Rydberg blockade on a 14-site patch of the honeycomb lattice, at detuning Δ = 0

14 atoms sit on a triangular grid of spacing 1 (dots are empty):
 1   .   2
   3   4
 5   .   6
   7   8
 9   .  10
  11  12
13   .  14
A radius of 1.3 blockades 15 pairs: 1–3, 2–4, 3–4, 3–5, 4–6, 5–7, 6–8, 7–8, 7–9, 8–10, 9–11, 10–12, 11–12, 11–13, 12–14. No such pair may be doubly excited. In units of half the Rabi frequency, H = −Σ σˣᵢ − Δk on the allowed configurations, where k counts excited atoms and Δ = 0. Bound the lowest energy E₀.

Bounds, including those on Hψ/ψ, ⟨k⟩ and the cliques' levels, are rounded outwards (lower ones down, upper ones up). Widths come from the printed bounds.

Keeping the blockade only inside the cliques {1,3}, {2,4}, {5,7}, {6,8}, {9}, {10}, {11,13}, {12,14} enlarges the space, which can only lower the energy. Each clique is then a superatom whose drive grows as √size, with lowest level −√2 > −1.415 and −√1 = −1, so E₀ ≥ −6×1.415 − 2×1 = −10.49.

Off-diagonal elements are ≤ 0, so E₀ ≥ min Hψ/ψ for any ψ > 0 (Barta). The N(k) configurations with k excitations leave at most F(k) atoms free to be excited. Take ψ = 0.76ᵏ. Then Hψ/ψ (last column) is lowest for an excited set that leaves the most free:
k | N | such a set | its free atoms | F | −k/0.76 − 0.76F ≥
0 | 1 | {} | {1…14} | 14 | −10.64
1 | 14 | {1} | {2,4…14} | 12 | −10.44
2 | 76 | {1,2} | {5…14} | 10 | −10.24
3 | 206 | {1,2,5} | {6,8…14} | 8 | −10.03
4 | 302 | {1,5,9,13} | {2,4,6,8,10,12,14} | 7 | −10.59
5 | 244 | {1,2,5,9,13} | {6,8,10,12,14} | 5 | −10.38
6 | 104 | {1,2,5,6,9,13} | {10,12,14} | 3 | −10.18
7 | 20 | {1,2,5,6,9,10,13} | {14} | 1 | −9.98
8 | 1 | {1,2,5,6,9,10,13,14} | {} | 0 | −10.53
So this ψ gives E₀ ≥ −10.64. From above, ψ = 0.7ᵏ weights the rows by N×0.49ᵏ ≈ 1, 6.86, 18.2, 24.2, 17.4, 6.89, 1.44, 0.136, 0.00332. The unrounded weights give ⟨k⟩ ≥ 3.014, so E₀ ≤ −(2/0.7)⟨k⟩ ≤ −8.61.

Now let ψ be any function of k. Barta gives E₀ ≥ −10.32 if every ratio r(k) = ψ(k+1)/ψ(k) has F(k)r(k) ≤ 10.32 − k/r(k−1). Rounding each down:
  r(0) = 10.32/14 → 0.737
  r(1) = (10.32 − 1/0.737)/12 → 0.746
  r(2) = (10.32 − 2/0.746)/10 → 0.763
  r(3) = (10.32 − 3/0.763)/8 → 0.798
  r(4) = (10.32 − 4/0.798)/7 → 0.758
  r(5) = (10.32 − 5/0.758)/5 → 0.744
  r(6) = (10.32 − 6/0.744)/3 → 0.751
  r(7) = (10.32 − 7/0.751)/1 → 0.999
and finally 10.32 − 8/0.999 ≈ 2.3 ≥ 0. This is a tridiagonal eigenproblem with squared off-diagonals (k+1)F(k) = 14, 24, 30, 32, 35, 30, 21, 8. Rayleigh's upper bound replaces F(k) by its mean (k+1)N(k+1)/N(k), giving 14, 2²×76/14 ≈ 21.7, 3²×206/76 ≈ 24.4, 4²×302/206 ≈ 23.5, 5²×244/302 ≈ 20.2, 6²×104/244 ≈ 15.3, 7²×20/104 ≈ 9.42, 8²×1/20 ≈ 3.20.

Or each excited atom brings its own factor:
atoms | neighbours | factor | true occupation ≈
1, 2, 13, 14 | 1: {3} | 0.8 | 0.40
5, 6, 9, 10 | 5: {3,7} | 0.8 | 0.31
3, 4, 11, 12 | 3: {1,4,5} | 0.6 | 0.08
7, 8 | 7: {5,8,9} | 0.6 | 0.09
Of the 968 configurations, none is worse than the first of these three:
  none excited, all free: −8×0.8 − 6×0.6 ≥ −10.000
  {1,5,9,13} excited, {2,4,6,8,10,12,14} free: −4/0.8 − 4×0.8 − 3×0.6 ≥ −10.000
  {1,4,5,8,9,12,13} excited, none free: −4/0.8 − 3/0.6 ≥ −10.000
So E₀ ≥ −10.000, against −10.64 with one factor.

Barta's and Rayleigh's bounds, each optimized separately, with parameters counted after symmetry and widths relative to the 8.9088 that driving provably gains:
  ψ(k), from the two tridiagonal eigenvalues (8 parameters): [−10.3108, −8.6295], 19%
  a factor per excited atom (4 parameters): [−10.0000, −8.8813], 13%
  × a function of k (11 parameters): [−9.6196, −8.8847], 8.2%
  × a factor per free atom (14 parameters): [−9.0595, −8.9069], 1.7%
  × pair factors at distance 2 in the blockade graph (19 parameters): [−9.0076, −8.9073], 1.1%
  eigenvector (all 968 configurations): [−8.9089, −8.9088]

Elsewhere ψ(k) gives [−3.15, −3.00] at Δ = −4, [−20.58, −18.18] at Δ = 2 and [−160.41, −160.16] at Δ = 20. For large Δ the ends approach −8Δ − 8/Δ and −8Δ − 3.20/Δ.